Barta and Temple with polynomials for a linear-plus-quadratic potential in a box

(a) A particle in the interval 0 < x < 1, with ψ = 0 on the boundary, has H = −d²/dx² + V with V = −2x − 30x² (ħ²/2m = 1). E₀ is its lowest energy. Enclose E₀.
(b) As in (a), with V = −4x − 30x².

Bounds are rounded outwards (lower ones down, upper ones up), the second level without V is rounded down, and energy variances are rounded up. Gaps and percentages come from the rounded numbers as printed.

(a) Writing ψ = xf(x) makes f a radial function in 3 dimensions, with ∇²f = f″ + 2f′/x and weight x².

If f > 0 inside, Barta's inequality gives E₀ ≥ inf U, where U = Hf/f.

For f = (1 − x)(1 + x) = 1 − x², Hf = 6 − 2x − 30x² + 2x³ + 30x⁴, and
  (1 − x)(1 + x)(U + 14/3) = 32/3 − 2x − 104x²/3 + 2x³ + 30x⁴ = (x − 3/4)²(455/24 + 47x + 30x²) + 1/384 ≥ 0
so E₀ ≥ −14/3 > −4.67.

For f = (1 − x)(1 + x + x²) = 1 − x³, Hf = 10x − 30x² + 2x⁴ + 30x⁵, and
  (1 − x)(1 + x + x²)(U + 7/2) = 7/2 + 10x − 30x² − 7x³/2 + 2x⁴ + 30x⁵ = (x − 7/10)²(6/5 + 217x/5 + 44x² + 30x³) + 8(x − 3/5)² + 4/125 + 7x/500 ≥ 0
so E₀ ≥ −7/2 = −3.5.

Without V the second level of this sector is 4π² > 39. As
  V + 32 = 32 − 2x − 30x² = (1 − x)(32 + 30x) ≥ 0
H's second level is E₁ ≥ 39 − 32 = 7 = ρ. If E₁ ≥ ρ, then (H − E₀)(H − ρ) ≥ 0, so a state of mean energy η < ρ and variance σ² gives Temple's bounds η − σ²/(ρ − η) ≤ E₀ ≤ η.

For f = 1 + x/2 − 2x² + x³/2, (H + 1)f = −1/x + 13 − 15x/2 − 33x² − 21x³/2 + 59x⁴ − 15x⁵. Averaging over the normalized measure, ⟨xⁿ⟩ = 3/(n + 3). Then
  ‖f‖² = ⟨1 + x − 15x²/4 − x³ + 9x⁴/2 − 2x⁵ + x⁶/4⟩ = 1 + 3/4 − 9/4 − 1/2 + 27/14 − 3/4 + 1/12 = 11/42
  (f, (H + 1)f) = ⟨−1/x + 25/2 + x − 253x²/4 − 11x³/2 + 116x⁴ + 19x⁵ − 523x⁶/4 + 119x⁷/2 − 15x⁸/2⟩ = −3/2 + 25/2 + 3/4 − 759/20 − 11/4 + 348/7 + 57/8 − 523/12 + 357/20 − 45/22 = 1021/9240
  ‖(H + 1)f‖² = ⟨1/x² − 26/x + 184 − 129x − 3123x²/4 + 104x³ + 5621x⁴/2 − 582x⁵ − 14235x⁶/4 − 249x⁷ + 3796x⁸ − 1770x⁹ + 225x¹⁰⟩ = 3 − 39 + 184 − 387/4 − 9369/20 + 52 + 2409/2 − 873/4 − 4745/4 − 747/10 + 11388/11 − 885/2 + 675/13 = 3429/715
so η = −1 + (1021/9240)/(11/42) = −1399/2420 and σ² = (3429/715)/(11/42) − (1021/2420)² < 18.2. Thus E₀ ≥ −1399/2420 − 18.2/(7 + 1399/2420) > −2.98.

So −2.98 ≤ E₀ ≤ −0.57, a gap of 22% of the kinetic energy (11.1). Numerically (uncertified) E₀ ≈ −0.808. On the same scale the lower bounds −4.67, −3.50 and −2.98 miss it by 35%, 24% and 20%, and the upper by 2.1%.

(b) For f = (1 − x)(1 + x) = 1 − x², Hf = 6 − 4x − 30x² + 4x³ + 30x⁴, and
  (1 − x)(1 + x)(U + 25/4) = 49/4 − 4x − 145x²/4 + 4x³ + 30x⁴ = (x − 3/4)²(559/40 + 49x + 30x²) + (32/5)(x − 53/64)² ≥ 0
so E₀ ≥ −25/4 = −6.25.

For f = (1 − x)(1 + x + x²) = 1 − x³, Hf = 8x − 30x² + 4x⁴ + 30x⁵, and
  (1 − x)(1 + x + x²)(U + 5) = 5 + 8x − 30x² − 5x³ + 4x⁴ + 30x⁵ = (x − 7/10)²(251/25 + 447x/10 + 46x² + 30x³) + 201/2500 + 153x/1000 ≥ 0
so E₀ ≥ −5.

As
  V + 34 = 34 − 4x − 30x² = (1 − x)(34 + 30x) ≥ 0
H's second level is E₁ ≥ 39 − 34 = 5 = ρ.

For f = 1 + x − 3x² + x³, (H + 2)f = −2/x + 20 − 14x − 40x² − 16x³ + 86x⁴ − 30x⁵. Averaging over the normalized measure, ⟨xⁿ⟩ = 3/(n + 3). Then
  ‖f‖² = ⟨1 + 2x − 5x² − 4x³ + 11x⁴ − 6x⁵ + x⁶⟩ = 1 + 3/2 − 3 − 2 + 33/7 − 9/4 + 1/3 = 25/84
  (f, (H + 2)f) = ⟨−2/x + 18 + 12x − 116x² + 6x³ + 176x⁴ + 64x⁵ − 304x⁶ + 176x⁷ − 30x⁸⟩ = −3 + 18 + 9 − 348/5 + 3 + 528/7 + 24 − 304/3 + 264/5 − 90/11 = 131/1155
  ‖(H + 2)f‖² = ⟨4/x² − 80/x + 456 − 400x − 1340x² + 136x³ + 5608x⁴ − 2328x⁵ − 5784x⁶ − 352x⁷ + 8356x⁸ − 5160x⁹ + 900x¹⁰⟩ = 12 − 120 + 456 − 300 − 804 + 68 + 16824/7 − 873 − 1928 − 528/5 + 25068/11 − 1290 + 2700/13 = 27177/5005
so η = −2 + (131/1155)/(25/84) = −2226/1375 and σ² = (27177/5005)/(25/84) − (524/1375)² < 18.1. Thus E₀ ≥ −2226/1375 − 18.1/(5 + 2226/1375) > −4.36.

So −4.36 ≤ E₀ ≤ −1.61, a gap of 25% of the kinetic energy (11.2). Numerically (uncertified) E₀ ≈ −1.957. On the same scale the lower bounds −6.25, −5.00 and −4.36 miss it by 38%, 27% and 21%, and the upper by 3.1%.